A colour centre with 14 nuclei, in a field

An electron spin 1/2 has H = 500 Sᶻ + Σ A S·I (model values, MHz) with 1 × ¹⁴N (I = 1, A = 60), 6 × ¹³C (I = 1/2, A = 12), 3 × ¹³C (I = 1/2, A = 8), 3 × ¹³C (I = 1/2, A = 6) and 1 × ¹³C (I = 1/2, A = 4). Bound the lowest energy E at M = Sᶻ + Σ Iᶻ = −5, 0 and 2.

Bounds are rounded outwards (lower ones down, upper ones up), and the pieces' minima and the coefficients in Hψ/ψ are rounded down. Gains and percentages come from the printed bounds.

A star of bonds has no sign problem, so by Perron–Frobenius each group's total spin K is maximal in the lowest state, K = (1, 3, 3/2, 3/2, 1/2). Give each a piece A S·K + βSᶻ − μm, with m = Sᶻ + Kᶻ. These sum to H − μM if Σβ = 500 + 4μ, and then E ≥ μM + the sum of their minima. Their lower Breit–Rabi levels are −A/4 − μm − ½√(A²(K+½)² + 2Aβm + β²), or AK/2 ± β/2 − μm in the stretched states m = ±(K+½). With μ = 0, β = (312, 88, 48, 36, 16) gives E ≥ −191.185 − 63.803 − 30.845 − 23.134 − 9.247 = −318.214 at every M.

Barta's bound is E ≥ min Hψ/ψ for any ψ > 0, with the off-diagonal elements made negative. View a group as 2K qubits with n up, and take ψ = Π zⁿ. To the diagonal energy, flip-flops add −Σ|A|z(2K − n)/2 with the electron up, and −Σ|A|n/(2z) with it down.

M = −5. The basis state Sᶻ = −1/2, Kᶻ = (1, −2, −3/2, −3/2, −1/2) gives E ≤ −(500 + 60×1 − 12×2 − 8×3/2 − 6×3/2 − 4×1/2)/2 = −256.5. With μ = −8 the minima are:
  A = 60, β = 314.9, at m = 1/2: −15 + 4 − ½√(90² + 18894 + 314.9²) ≥ −188.593
  A = 12, β = 136, at m = −7/2 (stretched): 18 − 68 − 28 ≥ −78.000
  A = 8, β = 16, at m = −2 (stretched): 6 − 8 − 16 ≥ −18.000
  A = 6, β = 6.4, at m = −2 (stretched): 4.5 − 3.2 − 16 ≥ −14.700
  A = 4, β = −5.3, at m = −1 (stretched): 1 + 2.65 − 8 ≥ −4.350
So E ≥ −188.593 − 78.000 − 18.000 − 14.700 − 4.350 + 40 = −263.643. With z = (6.08, 2.38, 0.885, 0.544, 1), Hψ/ψ is at least:
  electron up, Σn = 2: −277.496 + 212.4n₁ + 20.28n₂ + 7.54n₃ + 4.632n₄ + 4n₅, least at (0, 0, 0, 1, 1): −268.864
  electron down, Σn = 3: −190.5 − 34.935n₁ − 8.522n₂ − 8.52n₃ − 8.515n₄ − 4n₅, least at (2, 1, 0, 0, 0): −268.892
So E ≥ −268.892 by Barta. Diagonalizing 43 states certifies [−260.7894, −260.7893], with ⟨Kᶻ⟩ ≈ (0.99, −2.01, −1.49, −1.50, −0.50).

M = 0. The basis state Sᶻ = −1/2, Kᶻ = (1, 3, −3/2, −3/2, −1/2) gives E ≤ −(500 + 60×1 + 12×3 − 8×3/2 − 6×3/2 − 4×1/2)/2 = −286.5. With μ = −5 the minima are:
  A = 60, β = 286.4, at m = 1/2: −15 + 2.5 − ½√(90² + 17184 + 286.4²) ≥ −176.291
  A = 12, β = 122.7, at m = 3/2: −3 + 7.5 − ½√(42² + 4417.2 + 122.7²) ≥ −68.364
  A = 8, β = 55, at m = −2 (stretched): 6 − 27.5 − 10 ≥ −31.500
  A = 6, β = 17.5, at m = −2 (stretched): 4.5 − 8.75 − 10 ≥ −14.250
  A = 4, β = −1.6, at m = −1 (stretched): 1 + 0.8 − 5 ≥ −3.200
So E ≥ −176.291 − 68.364 − 31.500 − 14.250 − 3.200 = −293.605. With z = (5.4, 5.4, 1.3, 1, 1), Hψ/ψ is at least:
  electron up, Σn = 7: −354.5 + 192n₁ + 38.4n₂ + 9.2n₃ + 6n₄ + 4n₅, least at (0, 0, 3, 3, 1): −304.9
  electron down, Σn = 8: −190.5 − 35.556n₁ − 7.112n₂ − 7.077n₃ − 6n₄ − 4n₅, least at (2, 6, 0, 0, 0): −304.284
So E ≥ −304.9 by Barta. Diagonalizing 180 states certifies [−290.2258, −290.2257], with ⟨Kᶻ⟩ ≈ (0.99, 2.98, −1.48, −1.50, −0.50).

M = 2. The basis state Sᶻ = −1/2, Kᶻ = (1, 3, 1/2, −3/2, −1/2) gives E ≤ −(500 + 60×1 + 12×3 + 8×1/2 − 6×3/2 − 4×1/2)/2 = −294.5. With μ = −4.1 the minima are:
  A = 60, β = 305, at m = 1/2: −15 + 2.05 − ½√(90² + 18300 + 305²) ≥ −185.740
  A = 12, β = 86, at m = 5/2: −3 + 10.25 − ½√(42² + 5160 + 86²) ≥ −52.584
  A = 8, β = 63, at m = 0: −2 − ½√(16² + 63²) ≥ −34.500
  A = 6, β = 29.6, at m = −2 (stretched): 4.5 − 14.8 − 8.2 ≥ −18.500
  A = 4, β = 0, at m = −1 (stretched): 1 + 0 − 4.1 ≥ −3.100
So E ≥ −185.740 − 52.584 − 34.500 − 18.500 − 3.100 − 8.2 = −302.624. With z = (5.86, 7.66, 12, 2.25, 1), Hψ/ψ is at least:
  electron up, Σn = 9: −603.11 + 205.8n₁ + 51.96n₂ + 52n₃ + 9.75n₄ + 4n₅, least at (0, 5, 0, 3, 1): −310.06
  electron down, Σn = 10: −190.5 − 35.12n₁ − 6.784n₂ − 4.334n₃ − 4.334n₄ − 4n₅, least at (2, 6, 2, 0, 0): −310.112
So E ≥ −310.112 by Barta. Diagonalizing 149 states certifies [−298.2342, −298.2341], with ⟨Kᶻ⟩ ≈ (0.99, 2.98, 0.50, −1.49, −0.50).

Each bound's distance from the upper end of E's enclosure, relative to that end's gain below the basis state. The last two bounds optimize a log ψ that is quadratic in the n's:
M | gain | pieces | Barta | quadratic, lower | quadratic, upper
−5 | 4.2893 | 67% | 189% | −261.30 (12%) | −260.7887 (0.014%)
0 | 3.7257 | 91% | 394% | −290.36 (3.6%) | −290.2254 (<0.01%)
2 | 3.7341 | 118% | 318% | −298.67 (12%) | −298.2325 (0.043%)